Sharing out the kinetic energy in H₅⁴⁺ as a piece of the face-centred cubic lattice

Nuclei 1–5, each of charge 1, are fixed at (0,1,1), (1,1,0), (2,0,0), (3,0,1) and (4,1,1), in units of 2/√2. An electron in ℝ³, at distances r₁, …, r₅ from them, has H = −½Δ − 1/r₁ − … − 1/r₅ in atomic units. How well do fragments of fewer than 5 nuclei bound its ground energy E from below?

Bounds are rounded outwards (lower ones down, upper ones up). Gaps, and the percentages of them closed, come from the printed bounds.

The point group C₂ makes the sites within {1,5} and {2,4} equivalent. The distances are
site | to 1 | to 2 | to 3 | to 4 | to 5
1 | 0 | 2 | 3.46 | 4.47 | 5.66
2 | 2 | 0 | 2 | 3.46 | 4.47
3 | 3.46 | 2 | 0 | 2 | 3.46

If H is an average of Hamiltonians with charges on fewer sites, E is at least the average of their ground energies, since H's ground state is a trial state for each of these fragments. If each fragment's weight is shared among its images under C₂, it's enough to match the total charges 2 on {1,5}, 2 on {2,4} and 1 on {3}. Single atoms do best with charge 5 each and the weights 2/5, 2/5 and 1/5, which gives E ≥ −12.5. For more sites, a search with linear programs picks weights, and charges in steps of 0.5. Pairs are certified in spheroidal coordinates, larger fragments by Birman–Schwinger.

With nearest-neighbour pairs:
−½Δ − 3/r₁ − 2/r₂ (sites 2 apart) ≥ −5.510, weight 2/3
−½Δ − 2/r₂ − 3/r₃ (sites 2 apart) ≥ −5.510, weight 1/3
The charges add up: (2/3)(3) = 2 on {1,5}; (2/3)(2) + (1/3)(2) = 2 on {2,4}; (1/3)(3) = 1 on {3}. So E ≥ −(2/3)(5.510) − (1/3)(5.510) ≥ −5.510.

With all pairs:
−½Δ − 2.5/r₁ − 2.5/r₃ (sites 3.46 apart) ≥ −3.857, weight 2/5
−½Δ − 2.5/r₁ − 2.5/r₄ (sites 4.47 apart) ≥ −3.686, weight 2/5
−½Δ − 2.5/r₂ − 2.5/r₄ (sites 3.46 apart) ≥ −3.857, weight 1/5
The charges add up: (2/5)(2.5) + (2/5)(2.5) = 2 on {1,5}; (2/5)(2.5) + (1/5)(5) = 2 on {2,4}; (2/5)(2.5) = 1 on {3}. So E ≥ −(2/5)(3.857) − (2/5)(3.686) − (1/5)(3.857) ≥ −3.789.

With triples:
−½Δ − 1.5/r₁ − 1.5/r₂ − 1.5/r₄ (sites 2, 4.47, 3.46 apart) ≥ −2.451, weight 2/15
−½Δ − 2/r₁ − 2/r₂ − 2/r₄ ≥ −3.731, weight 1/5
−½Δ − 1.5/r₁ − 1.5/r₃ − 1.5/r₅ (sites 3.46, 5.66, 3.46 apart) ≥ −2.020, weight 7/15
−½Δ − 2/r₂ − 1.5/r₃ − 2/r₄ (sites 2, 3.46, 2 apart) ≥ −3.500, weight 1/5
The charges add up: (2/15)(1.5) + (1/5)(2) + (7/15)(3) = 2 on {1,5}; (2/15)(3) + (1/5)(4) + (1/5)(4) = 2 on {2,4}; (7/15)(1.5) + (1/5)(1.5) = 1 on {3}. So E ≥ −(2/15)(2.451) − (1/5)(3.731) − (7/15)(2.020) − (1/5)(3.500) ≥ −2.716.

With quadruples:
−½Δ − 1.5/r₁ − 1.5/r₂ − 1.5/r₃ − 1.5/r₄ (sites 2, 3.46, 4.47, 2, 3.46, 2 apart) ≥ −3.268, weight 2/5
−½Δ − 1/r₁ − 1/r₂ − 1/r₃ − 1.5/r₅ (sites 2, 3.46, 5.66, 2, 4.47, 3.46 apart) ≥ −1.928, weight 2/5
−½Δ − 1/r₁ − 1/r₂ − 1/r₄ − 1/r₅ (sites 2, 4.47, 5.66, 3.46, 4.47, 2 apart) ≥ −1.621, weight 1/5
The charges add up: (2/5)(1.5) + (2/5)(2.5) + (1/5)(2) = 2 on {1,5}; (2/5)(3) + (2/5)(1) + (1/5)(2) = 2 on {2,4}; (2/5)(1.5) + (2/5)(1) = 1 on {3}. So E ≥ −(2/5)(3.268) − (2/5)(1.928) − (1/5)(1.621) ≥ −2.403.

All 5 nuclei together, with 11 Sturmian shells each, give −2.2170 ≤ E ≤ −2.2076 in 3.2 s. Gaps are measured from −2.2076.
fragments | site sets tried | lower | gap/(−E) | previous gap closed | added time
atoms | 3 | −12.5 | 466% | – | –
nearest-neighbour pairs | 2 | −5.510 | 150% | 68% | 0.2 s
all pairs | 6 | −3.789 | 72% | 52% | 0.2 s
triples | 6 | −2.716 | 23% | 68% | 17 s
quadruples | 3 | −2.403 | 8.9% | 62% | 13 s

By weight, the chosen pairs are 3.86 apart, against 3.30 over all 10 pairs. Searching again without one pair and its equivalents takes −3.789 to −4.000 for {1,3}, −3.889 for {2,4} and −3.800 for {1,4}. The pair bound lets each fragment choose its own state, with these uncertified moments:
state | ⟨−½Δ⟩ | ⟨1/r⟩ at 1,5 | ⟨1/r⟩ at 2,4 | ⟨1/r⟩ at 3
{1,3}, charges 2.5, 2.5 | 3.07 | 1.39 | – | 1.39
{1,4}, charges 2.5, 2.5 | 3.12 | 1.36 | 1.36 | –
{2,4}, charges 2.5, 2.5 | 3.07 | – | 1.39 | –
all 5 | 0.59 | 0.350 | 0.630 | 0.842
On average they pay 3.09 of kinetic energy for 6.88 of attraction, where the real state pays 0.59 for 2.8.

The nuclei repel by at least 3.490, so the −3.789 from all pairs, unlike the atoms' bound, puts this geometry above −0.5, the energy of hydrogen and 4 distant bare nuclei.